Anharmonic zero-point energy of AsH₂

In dimensionless normal coordinates q ∈ ℝ³, without rotational and Coriolis terms, model AsH₂ by H = Σωᵢ(pᵢ² + qᵢ²)/2 + V₃ + V₄ + 0.2Σqᵢ⁶, with pᵢ = −i∂ᵢ. In cm⁻¹, ω₁ = 2163 (As–H stretch), ω₂ = 2156 (As–H stretch) and ω₃ = 1006 (bend), and

V₃ = −452q₁²q₂ + 31q₁²q₃ − 149q₂³ + 50q₂q₃²,
V₄ = 14(q₁⁴ + q₂⁴) + 83q₁²q₂² − 36q₁²q₃² − 29q₂²q₃² − 0.65q₃⁴.

These are the leading terms, rounded, of a fit to B3LYP/def2-TZVPP gradients, and the sextic wall is added by hand. Bound the lowest eigenvalue E. All claims are about this model, not about experiment.

Bounds, including any figure marked "at least", are rounded outwards (lower ones down, upper ones up), and the threshold for t is rounded up. Widths and percentages come from the printed numbers.

The wall is needed. Without it, the potential along q = t(0, 0, 1) is 503t² − 0.65t⁴, negative beyond t = 27.9, so a wave packet moved out there has arbitrarily low energy.

The harmonic ground state has energy 2662.5, plus ¾(28 − 0.65) + ¼(83 − 36 − 29) = 25.0125 from V₄ and 1.125 from the wall. So E ≤ 2688.6375. At second order, V₃'s mean slopes lower this by 424.5²/4312 + 15.5²/2012 = 41.91, and its three-quantum states by 10.65 (7.88 from q₁²q₂). The result, 2636.08, is no bound.

For polynomials Wᵢ(q), ‖(∂ᵢ + Wᵢ)ψ‖² ≥ 0 says that pᵢ² ≥ ∂ᵢWᵢ − Wᵢ². So E ≥ L if the potential plus Σωᵢ(∂ᵢWᵢ − Wᵢ²)/2 − L is a sum of squares. A semidefinite program finds W and Gram matrices of sizes 13 and 7, which are then made exact and checked. The slack is the distance from L to the best upper bound, 2638.85, relative to the 49.8 by which the harmonic state lies above that.

terms in Wᵢ | coefficients | L | slack | time
linear | 7 | 1660.2 | 1970% | 100 ms
linear, and qᵢ², qᵢ³ | 12 | 2365.1 | 550% | 80 ms
any quadratic (without qᵢ³) | 17 | 2404.5 | 471% | 100 ms
cubic in qᵢ and one other mode | 30 | 2628.5 | 21% | 90 ms
any cubic | 33 | 2628.5 | 21% | 100 ms

Ritz's method gives E ≤ 2648.24 with up to 2 quanta (10 states), 2638.92 with up to 4 quanta (35 states) and 2638.85 with up to 6 quanta (84 states). Up to 14 quanta change none of these digits.

The last certificate's largest terms are

W₁ ≈ 0.997q₁ − 0.138q₁q₂ − 0.009q₁q₃² + 0.007q₁q₃ + 0.005q₁q₂²
W₂ ≈ 0.997q₂ − 0.132 − 0.068q₂² − 0.064q₁² + 0.01q₃²
W₃ ≈ 0.986q₃ + 0.026q₂q₃ + 0.017q₁² − 0.016q₁²q₃ − 0.016q₂²q₃

To first order, −452q₁²q₂ calls for 2·(−452)/6482 = −0.14 as the coefficient of q₁q₂ in W₁; the optimum has −0.14. The dual program is a relaxation: it minimizes the energy over moments of q that obey just these inequalities. The next table gives the fall in L when one Wᵢ alone is kept linear, and uncertified moments for linear W / cubic W / the best Ritz state.

mode | loss | ⟨q⟩ | ⟨q²⟩ | ⟨q⁴⟩
1 (2163) | 290 | 0 | 0.840 / 0.517 / 0.512 | 25.89 / 0.61 / 0.79
2 (2156) | 150 | 0.072 / 0.197 / 0.192 | 0.677 / 0.555 / 0.548 | 14.66 / 0.73 / 0.92
3 (1006) | 19 | −0.097 / −0.017 / −0.017 | 1.333 / 0.514 / 0.513 | 50.26 / 0.80 / 0.79

Of the first row's slack, the second row (one-mode terms) removes 72%, and the fourth (those and pairs of modes) 98.9%. For this model of AsH₂, 2628.5 ≤ E ≤ 2638.85, a width of 0.39% of E. The harmonic value 2662.5 is too high by at least 23, and the second-order one is not excluded. With the wall raised from 0.2, the same methods give [2633.9, 2641.5] (width 7.6) at 0.6 and [2642.1, 2650.5] (width 8.4) at 2.

Gaps and ratios use the printed bounds unless stated. Intermediate decimals and uncertified values are each rounded from full precision. The final lower bound is the row 'any cubic', and needs its whole certificate, not just the terms printed.